The binding threshold of a Mie (8, 3) potential in four dimensions

(a) A particle in four dimensions has H = −∇² + V with V = gP and P = 1/r⁸ − 1/r³ (ħ²/2m = 1). Enclose the coupling g* > 0 above which it has a negative level with angular momentum ℓ = 1.
(b) As in (a), with ℓ = 3.

Bounds are rounded outwards (lower ones down, upper ones up). Gaps and percentages come from the rounded numbers as printed.

(a) Writing ψ = rYf(r), with Y a spherical harmonic, makes f a radial function in 6 dimensions, with ∇²f = f″ + 5f′/r and weight r⁵. For real W(r), integrating ‖f′ + Wf‖² by parts gives H = A†A + U, with A = d/dr + W and U = V + div W − W², where div W = W′ + 5W/r (it is enough to treat f that vanish near r = 0). As A†A ≥ 0, H ≥ inf U, and a number lies under U if the difference can be written with no negative term. If U ≥ 0 at some g, nothing binds there or at any smaller g.

At g = 9, W = 4/r − 3/r² has
  div W = 16/r² − 9/r³ and W² = 16/r² − 24/r³ + 9/r⁴
  r⁸U = 6r⁵ − 9r⁴ + 9 = r(r − 4/3)²(6r² + 7r + 8) + (80/9)(r − 4/5)² + 149/45 ≥ 0
so g* ≥ 9.

At g = 13, W = 4/r − 3/r² − 5/(2r⁴) has
  div W = 16/r² − 9/r³ − 5/(2r⁵) and W² = 16/r² − 24/r³ + 9/r⁴ − 20/r⁵ + 15/r⁶ + 25/(4r⁸)
  r⁸U = 2r⁵ − 9r⁴ + 35r³/2 − 15r² + 27/4 = (r − 3/2)²[2r(r − 3/4)² + 23r/8 + 3] + 3r²/4 ≥ 0
so g* ≥ 13.

Take f = (1 + r)φ with φ = r⁴ e^(−3r). Averaging over the normalized φ², ⟨rⁿ⁺¹⟩/⟨rⁿ⟩ = (n + 14)/6, so ⟨1/r⁸⟩ = 162/5005, ⟨1/r⁷⟩ = 162/5005, ⟨1/r⁶⟩ = 27/715, ⟨1/r³⟩ = 18/143, ⟨1/r²⟩ = 3/13, ⟨1/r⟩ = 6/13, ⟨r⟩ = 7/3 and ⟨r²⟩ = 35/6. Then
  kinetic = ⟨9r² − 12r − 20 + 16/r + 16/r²⟩ = 105/2 − 28 − 20 + 96/13 + 48/13 = 405/26
  potential/g = ⟨−1/r − 2/r² − 1/r³ + 1/r⁶ + 2/r⁷ + 1/r⁸⟩ = −6/13 − 6/13 − 18/143 + 27/715 + 324/5005 + 162/5005 = −915/1001
so it binds once g > (405/26)/(915/1001) = 2079/122, and g* ≤ 2079/122 < 17.1.

So 13.0 ≤ g* ≤ 17.1, a gap of 30% of g* itself. Numerically (uncertified) g* ≈ 13.66. On the same scale the lower bounds 9.0 and 13.0 miss it by 34% and 4.8%, and the upper by 25%.

(b) Writing ψ = r³Yf(r), with Y a spherical harmonic, makes f a radial function in 10 dimensions, with ∇²f = f″ + 9f′/r and weight r⁹. For real W(r), integrating ‖f′ + Wf‖² by parts gives H = A†A + U, with A = d/dr + W and U = V + div W − W², where div W = W′ + 9W/r (it is enough to treat f that vanish near r = 0).

At g = 20, W = 4/r has
  div W = 32/r² and W² = 16/r²
  r⁸U = 16r⁶ − 20r⁵ + 20 = (r − 4/3)²(16r⁴ + 1215r³/64 + 1215r²/64 + 135r/8 + 45/4) + 707r⁵/192 + 1841r⁴/576 ≥ 0
so g* ≥ 20.

At g = 33, W = 8/r − 7/r² has
  div W = 64/r² − 49/r³ and W² = 64/r² − 112/r³ + 49/r⁴
  r⁸U = 30r⁵ − 49r⁴ + 33 = (r − 4/3)²(30r³ + 31r² + 891r/32 + 297/16) + 143r³/96 + 83r²/144 ≥ 0
so g* ≥ 33.

At g = 39, W = 15/(2r) − 4/r² − 11/(2r⁴) has
  div W = 60/r² − 28/r³ − 55/(2r⁵) and W² = 225/(4r²) − 60/r³ + 16/r⁴ − 165/(2r⁵) + 44/r⁶ + 121/(4r⁸)
  r⁸U = 15r⁶/4 − 7r⁵ − 16r⁴ + 55r³ − 44r² + 35/4 = (r − 1)²[(r − 3/2)²(15r²/4 + 47r/4 + 35/9) + 601r²/144 + 107r/48] + r/2 ≥ 0
so g* ≥ 39.

Take f = (1 + r)φ with φ = r⁶ e^(−6r). Averaging over the normalized φ², ⟨rⁿ⁺¹⟩/⟨rⁿ⟩ = (n + 22)/12, so ⟨1/r⁸⟩ = 20736/395675, ⟨1/r⁷⟩ = 3456/56525, ⟨1/r⁶⟩ = 864/11305, ⟨1/r³⟩ = 144/665, ⟨1/r²⟩ = 12/35, ⟨1/r⟩ = 4/7, ⟨r⟩ = 11/6 and ⟨r²⟩ = 253/72. Then
  kinetic = ⟨36r² − 12r − 71 + 12/r + 36/r²⟩ = 253/2 − 22 − 71 + 48/7 + 432/35 = 527/10
  potential/g = ⟨−1/r − 2/r² − 1/r³ + 1/r⁶ + 2/r⁷ + 1/r⁸⟩ = −4/7 − 24/35 − 144/665 + 864/11305 + 6912/56525 + 20736/395675 = −5092/4165
so it binds once g > (527/10)/(5092/4165) = 438991/10184, and g* ≤ 438991/10184 < 43.2.

So 39.0 ≤ g* ≤ 43.2, a gap of 10% of g* itself. Numerically (uncertified) g* ≈ 40.18. On the same scale the lower bounds 20.0, 33.0 and 39.0 miss it by 50%, 18% and 2.9%, and the upper by 7.5%.